Jaynes–Cummings–Hubbard model on the face-centred cubic lattice at filling 2

Each site of the infinite face-centred cubic lattice holds any number of photons a, and one two-level atom with lowering operator σ, so that n = a†a + σ†σ counts excitations. A site has 12 neighbours.
H = −Σ_⟨ij⟩ K_ij + Σ u_i, with K_ij = a_i†a_j + h.c. and u = −100(a†σ + σ†a).
Bound e, the lowest energy per site at mean density ⟨n⟩ = 2.

Bounds are rounded outwards (lower ones down, upper ones up). Gaps come from the printed numbers.

Anderson's bound writes H as a sum of overlapping cluster Hamiltonians h, each at least its lowest level. A chemical potential handles the density: replacing u by v = u + 50n shifts e by 100. Each h conserves N = Σ n, so small N can be diagonalized (levels at or near the minimum are rounded down, to certified floors). For the tail of large N, h is bounded by a sum of one-site floors, since ±K_ij ≤ n_i + n_j, and a tangent to the lower polariton, −100√n, gives u ≥ −103 − (2500/103)n.
A bond has h = −K₁₂ + (1/12)(v₁ + v₂). For N = 0…7 the lowest levels are 0, −4.682, −8.62, −9.258, −9.3177, −8.985, −8.373, −7.551. For whole n the floor is (707/618)n − 103/12 ≥ n − 103/12 on each end, so h ≥ N − 103/6, which is at least −9.1667 from N = 8 on. So e ≥ −100 + 6 × (−9.3177) ≥ −155.907.

Trial states bound e from above. The best Gutzwiller product of one-site states that was found has probabilities P(0), P(1), … ≈ 0.005, 0.298, 0.445, 0.201, 0.044, 0.006, 0.001, <0.001, … with |⟨a⟩| = 1.16 and |⟨σ⟩| = 0.42. From its unrounded amplitudes, on-site energy −137.735 and hopping −16.093 give e ≤ −153.828. Products of clusters of 2 sites, holding 1/12 of the bonds, give −153.832. Those of 3 sites, holding 1/6 of the bonds, give −153.838.

In the table, a cluster's bonds first have equal weights within a class, each with its share of its ends. Then each u, n and bond gets its own weight. The chemical potential is optimized for every entry. Sectors up to the listed N are certified one by one, on symmetric states, which hold the lowest level by Perron–Frobenius. A 4-clique is four mutually bonded sites, and also counts as two triangles on one bond. Gaps from the reweighted bounds to −153.838 are relative to T = 16.1, the size of the hopping energy in the cluster product.
clusters | sites | N ≤ | states in the largest sector | e ≥ (equal) | e ≥ (reweighted) | gap | seconds
bonds | 2 | 18 | 37 | −155.906 | −155.906 | 13% | 0.05
pairs of adjacent bonds | 3 | 16 | 529 | −155.175 | −155.157 | 8.2% | 0.8
triangles | 3 | 13 | 126 | −155.129 | −155.129 | 8.0% | 0.1
4-cliques | 4 | 16 | 599 | −154.776 | −154.776 | 5.8% | 0.4
two triangles on one bond | 4, 4, 4 | 25 | 11076 | −154.789 | −154.779 | 5.8% | 43

At the optimum the 4-site cluster has N = 8, and P(n) ≈ 0.005, 0.265, 0.487, 0.211, 0.030, 0.002, <0.001, …, against 0.006, 0.298, 0.445, 0.201, 0.044, 0.006, <0.001, … in the cluster product. Thus −154.776 ≤ e ≤ −153.838.

With the hopping scaled by s, using reweighted 4-cliques:
s | e ≥ | Gutzwiller e ≤
1/4 | −143.137 | −142.631
1/2 | −146.736 | −146.062
3/4 | −150.683 | −149.864
5/4 | −158.967 | −157.901
3/2 | −163.234 | −162.062
2 | −171.954 | −170.600
As e is concave in s, the true hopping energy at s = 1 is at least (−171.954 + 153.838)/1 = −18.116 and at most (−153.838 + 143.137)/0.75 = −14.268.